Weighted Anderson clusters for the spin-(2, ½, ½) Heisenberg diamond chain with bonds between its nodes

Each cell n ∈ ℤ has spins aₙ, bₙ and cₙ of lengths 2, ½ and ½ (ħ = 1), and

H = Σₙ [aₙ·bₙ + aₙ·cₙ + bₙ·aₙ₊₁ + cₙ·aₙ₊₁ + 0.5 bₙ·cₙ + aₙ·aₙ₊₁].

Bound the ground-state energy per cell, e, by sharing each coupling among its copies in a finite cluster, equally and then optimally.

Gaps come from the printed, rounded bounds.

If the translates of K add up to H, then e is at least K's lowest level. All bounds are verified and rounded outwards. On the consecutive sites a₁, b₁, c₁, a₂ (written a₁…a₂), equal shares give

K = a₁·b₁ + a₁·c₁ + b₁·a₂ + c₁·a₂ + (1/2) b₁·c₁ + a₁·a₂.

For total spin 0, with a₁ + b₁ of length 3/2 or 5/2, the matrix is [[−267/40, −√6/10], [−√6/10, −263/40]]. The lowest sectors of K begin at −6.875 for total spin 0 (2 multiplets), −5.875 for 1 (4), −3.875 for 2 (4) and −0.875 for 3 (4). So e ≥ −6.875.

On a₁…c₂, equal shares give

K = (1/2) (a₁·b₁ + a₂·b₂ + a₁·c₁ + a₂·c₂) + b₁·a₂ + c₁·a₂ + (1/4) (b₁·c₁ + b₂·c₂) + a₁·a₂.

The lowest sectors of K begin at −6.625 for total spin 0 (6 multiplets), −7.125 for 1 (14), −7.7061 for 2 (16) and −5.154 for 3 (15). So e ≥ −7.707.

The lowest multiplet has ⟨a₁·b₁⟩ = 1.00 and ⟨a₂·b₂⟩ = −1.06; ⟨a₁·c₁⟩ = 1.00 and ⟨a₂·c₂⟩ = −1.06. To first order, moving part of a positive coupling to a copy with a higher mean raises the level. Optimizing and rounding gives

K = 0.9 a₁·b₁ + 0.1 a₂·b₂ + 0.9 a₁·c₁ + 0.1 a₂·c₂ + b₁·a₂ + c₁·a₂ + 0.7 b₁·c₁ − 0.2 b₂·c₂ + a₁·a₂.

The lowest sectors of K begin at −6.575 for total spin 0, −6.816 for 1, −6.192 for 2 and −4.086 for 3. So e ≥ −6.816. This cluster's −6.814 in the table below uses the shares before rounding.

Matrix-product states of bond dimension χ give e ≤ −5.087 (χ = 2), −5.323 (χ = 4), −5.478 (χ = 8), −5.534 (χ = 16), −5.545 (χ = 32) and −5.550 (χ = 48). For 9 of the 16 clusters tried, picked by their results, the table has the lower bound with equal shares, that level's total spin, and the bound with optimized shares. A gap is the distance to −5.550 as a fraction of |e| ≈ 5.550.

cluster | spins | states | equal shares | total spin | gap | optimized | gap | time
a₁…a₂ | 4 | 100 | −6.875 | 0 | 24% | −6.875 | 24% | 0.02 s
a₁…b₂ | 5 | 200 | −7.469 | ½ | 35% | −6.862 | 24% | 0.02 s
a₁…c₂ | 6 | 400 | −7.707 | 2 | 39% | −6.814 | 23% | 0.04 s
b₁…b₃ | 7 | 800 | −8.105 | ½ | 46% | −6.812 | 23% | 0.09 s
c₁…c₃ | 7 | 800 | −8.105 | ½ | 46% | −6.812 | 23% | 0.09 s
a₁…a₃ | 7 | 2000 | −5.87501 | degenerate | 5.9% | −5.865 | 5.7% | 0.2 s
a₁…b₃ | 8 | 4000 | −6.457 | ½ | 16% | −5.865 | 5.7% | 0.6 s
a₁…c₃ | 9 | 8000 | −6.758 | 0 | 22% | −5.865 | 5.7% | 1 s
b₁…b₄ | 10 | 16000 | −7.074 | ½ | 27% | −5.865 | 5.7% | 4 s

So −5.865 ≤ e ≤ −5.550. The lower bound comes from the row a₁…a₃, whose shares are listed below. The cluster b₁…b₃, which cuts a₁·b₁, a₁·c₁, a₁·a₂ on the left and a₃·c₃, b₃·a₄, b₃·c₃, a₃·a₄ on the right, leaves an optimized gap of 1.262, which is 4.0 times the 0.315 of a₁…a₃, which cuts b₀·a₁, c₀·a₁, a₀·a₁ on the left and a₃·b₃, a₃·c₃, a₃·a₄ on the right. On a₁…b₃ optimizing gains 0.592. With the rest kept equal, reweighting aₙ·bₙ, aₙ·cₙ, bₙ·aₙ₊₁, cₙ·aₙ₊₁ and aₙ·aₙ₊₁ alone recovers over 99.9% of the unrounded gain; bₙ·cₙ alone, 4% (separate gains need not add up).

On a₁…a₃, the rounded shares below, listed from left to right, prove e ≥ −5.865. At the optimum, some state of the lowest level gives all copies of a term one mean. The means are uncertified.

term | copies' means at equal shares (averaged over several lowest states) | new shares | common mean at the optimum | trial state
aₙ·bₙ | −1.00, 0.14 | 0.44, 0.56 | −0.501 | −0.522
aₙ·cₙ | −1.00, 0.14 | 0.44, 0.56 | −0.501 | −0.505
bₙ·aₙ₊₁ | 0.14, −1.00 | 0.56, 0.44 | −0.501 | −0.505
cₙ·aₙ₊₁ | 0.14, −1.00 | 0.56, 0.44 | −0.501 | −0.522
bₙ·cₙ | 0.25, 0.25 | 0.25, 0.25 | 0.250 | 0.250
aₙ·aₙ₊₁ | −4.28, −4.28 | 0.5, 0.5 | −3.987 | −3.620

With coupling J on aₙ·bₙ, aₙ·cₙ, bₙ·aₙ₊₁, cₙ·aₙ₊₁ and aₙ·aₙ₊₁, the cluster a₁…c₂ has these rounded best shares. The upper bounds use χ ≤ 16.

J | equal-share bound | shares of aₙ·bₙ | aₙ·cₙ | bₙ·cₙ | e ≥ | e ≤
0.25 | −1.875 | 0.125, 0.125 | 0.125, 0.125 | 0.25, 0.25 | −1.875 | −1.563
0.5 | −3.791 | 0.5, 0 | 0.5, 0 | 0.5, 0 | −3.375 | −2.751
1.5 | −11.622 | 1.25, 0.25 | 1.25, 0.25 | 0.75, −0.25 | −10.291 | −8.363
2 | −15.538 | 1.75, 0.25 | 1.75, 0.25 | 1, −0.5 | −13.752 | −11.193